Closed-form bounds for a C₂₄H₁₆ non-Kekulé diradical with five hexagons in the Hubbard model

The molecule is C₂₄H₁₆, with the SMILES [CH2]c1cc2c3c(c4ccccc4cc3c1-c1ccccc1)[CH]C=C2. Its 24 carbons, numbered in that order, have one π orbital each, and the 28 bonds are 1–2–…–21, 22–23–24, 2–15, 4–24, 5–14, 6–22, 7–12 and 16–21. The Hamiltonian is H = −t Σ hᵢⱼ + U Σ nᵢ↑nᵢ↓, where hᵢⱼ = Σσ (c†ᵢσ cⱼσ + h.c.) hops along a bond. Here t = 1 and U = 6, so energies are in units of t.

We bracket E₀, the lowest energy of this finite lattice model with 24 π electrons, from the bond graph and its spectrum. Working figures are rounded, while bounds come from interval arithmetic.

Bounds are rounded outwards (lower ones down, upper ones up), and working figures to the nearest. Gaps and percentages come from the printed bounds.

The graph is bipartite, with the 13 atoms 1, 3, 5, 7, 9, 11, 13, 15, 17, 19, 21, 22 and 24 on one sublattice and 11 on the other, so by Lieb's theorem the ground state has spin 1. Its adjacency matrix A has two zero eigenvalues, and the others are ±x, where y = x² solves y¹¹ − 28y¹⁰ + 337y⁹ − … − 1253 = 0. So x = 2.5722, 2.2241, 2.0394, 1.7912, 1.5486, 1.3195, 1.1835, 1.1227, 1, 0.8671 and 0.7196. Dropping the repulsion gives E₀ ≥ −2Σx ≥ −32.776.

At half filling the repulsion equals 3Σ(nᵢ − 1)². Give each atom all of its repulsion and half of each hop. Its d neighbours act as one orbital with hopping √d/2, so that star's lowest energy is 1.5 − √(2.25 + d). With one of degree 1, 14 of degree 2 and nine of degree 3, E₀ ≥ −0.3028 − 14×0.5616 − 9×0.7913 = −15.2869.

Langer and Mattis's bound splits H − 36 by spin, into two copies of Tσ + 1.5Σsᵢ(nᵢσ − ½), where Tσ is one spin's hopping and sᵢ = 2nᵢ,−σ − 1 = ±1 is conserved. With s the diagonal matrix of those signs, each is at least −½tr√(A² + 2.25 − 1.5(As + sA)). Changing sign on one sublattice reverses only the last term, so by concavity it can be dropped:
E₀ ≥ 36 − tr√(A² + 2.25) ≈ 36 − 2(2.9776 + 2.6827 + 2.5316 + 2.3363 + 2.1560 + 1.9978 + 1.9107 + 1.8736 + 1.8028 + 1.7326 + 1.6637) − 2×1.5 = −14.3308, and the certified bound is E₀ ≥ −14.331.

Counting closed walks avoids the eigenvalues. From tr A² = 56, Jensen's inequality gives E₀ ≥ 36 − 24√(7/3 + 2.25) ≥ −15.381. The graph has 28 bonds, 41 two-bond paths, 61 three-bond paths, nine three-armed stars and five 6-cycles, so tr A⁴ = 2×28 + 4×41 = 220 and tr A⁶ = 2×28 + 12×41 + 6×61 + 12×9 + 12×5 = 1082. The Gauss rule with these moments of y = x² has nodes at the roots of 134y² − 853y + 762, 1.0748 and 5.2909, with weights 16.8358 and 7.1642. It can only overestimate √(y + 2.25), whose fourth derivative is negative, so E₀ ≥ −14.372, which recovers 96% of the 1.050 that Jensen lost.

For upper bounds, let the two spins fill the negative levels of −A with opposite staggered potentials ±Δ. At Δ = 2.6, with ω = √(x² + Δ²), each eigenvalue ±x contributes −x²/ω to the hopping energy and Δ/ω to the total staggered moment.

x | eigenvalues | ω | x²/ω | Δ/ω
2.5722 | 2 | 3.6574 | 1.8090 | 0.7109
2.2241 | 2 | 3.4215 | 1.4457 | 0.7599
2.0394 | 2 | 3.3044 | 1.2587 | 0.7868
1.7912 | 2 | 3.1573 | 1.0162 | 0.8235
1.5486 | 2 | 3.0262 | 0.7925 | 0.8592
1.3195 | 2 | 2.9157 | 0.5971 | 0.8917
1.1835 | 2 | 2.8567 | 0.4903 | 0.9101
1.1227 | 2 | 2.8320 | 0.4451 | 0.9181
1.0000 | 2 | 2.7857 | 0.3590 | 0.9333
0.8671 | 2 | 2.7408 | 0.2743 | 0.9486
0.7196 | 2 | 2.6977 | 0.1920 | 0.9638
0.0000 | 2 | 2.6000 | 0.0000 | 1.0000

The hopping energy is −17.3598, and the moment per atom is m = 0.87549. Each atom's double occupancy is (1 − mᵢ²)/4, and uneven moments only lower the total, so this spin-density wave's repulsion is at most 36(1 − m²) ≈ 8.4066, and E₀ ≤ −8.953. A self-consistent unrestricted determinant reaches −8.977, with |n↑ − n↓| = 0.95 (1), 0.89 (3, 8, 9, 10, 11, 13, 17, 18, 19, 20, 21, 22, 23, 24), 0.85 (5, 15) and 0.84 (2, 4, 6, 7, 12, 14, 16) on the atoms in brackets.

A product of singlets puts the six-electron ground state on the hexagons {2, 3, 4, 5, 14, 15}, {7, 8, 9, 10, 11, 12} and {16, 17, 18, 19, 20, 21} (at most −2.6485 each) and the two-electron one on 6–22 and 23–24 (3 − √13 = −0.6056 each), and leaves one electron on each of atoms 1 and 13. The other eight bonds average to zero, so E₀ ≤ −9.156.

With the product of singlets, −14.331 ≤ E₀ ≤ −9.156, a gap of 57% of that state's binding energy from separate atoms. Redoing the closed-form constructions at other U gives:

U | E₀ ≥ | ≤ spin-density wave | ≤ product of singlets | gap to the best of these
0.5 | −30.159 | −29.796 | −25.356 | 1.2%
1 | −27.804 | −26.839 | −22.926 | 3.6%
2 | −23.814 | −21.053 | −18.700 | 13%
4 | −18.086 | −12.831 | −12.662 | 41%
8 | −11.751 | −6.834 | −7.088 | 66%
16 | −6.626 | −3.478 | −3.673 | 80%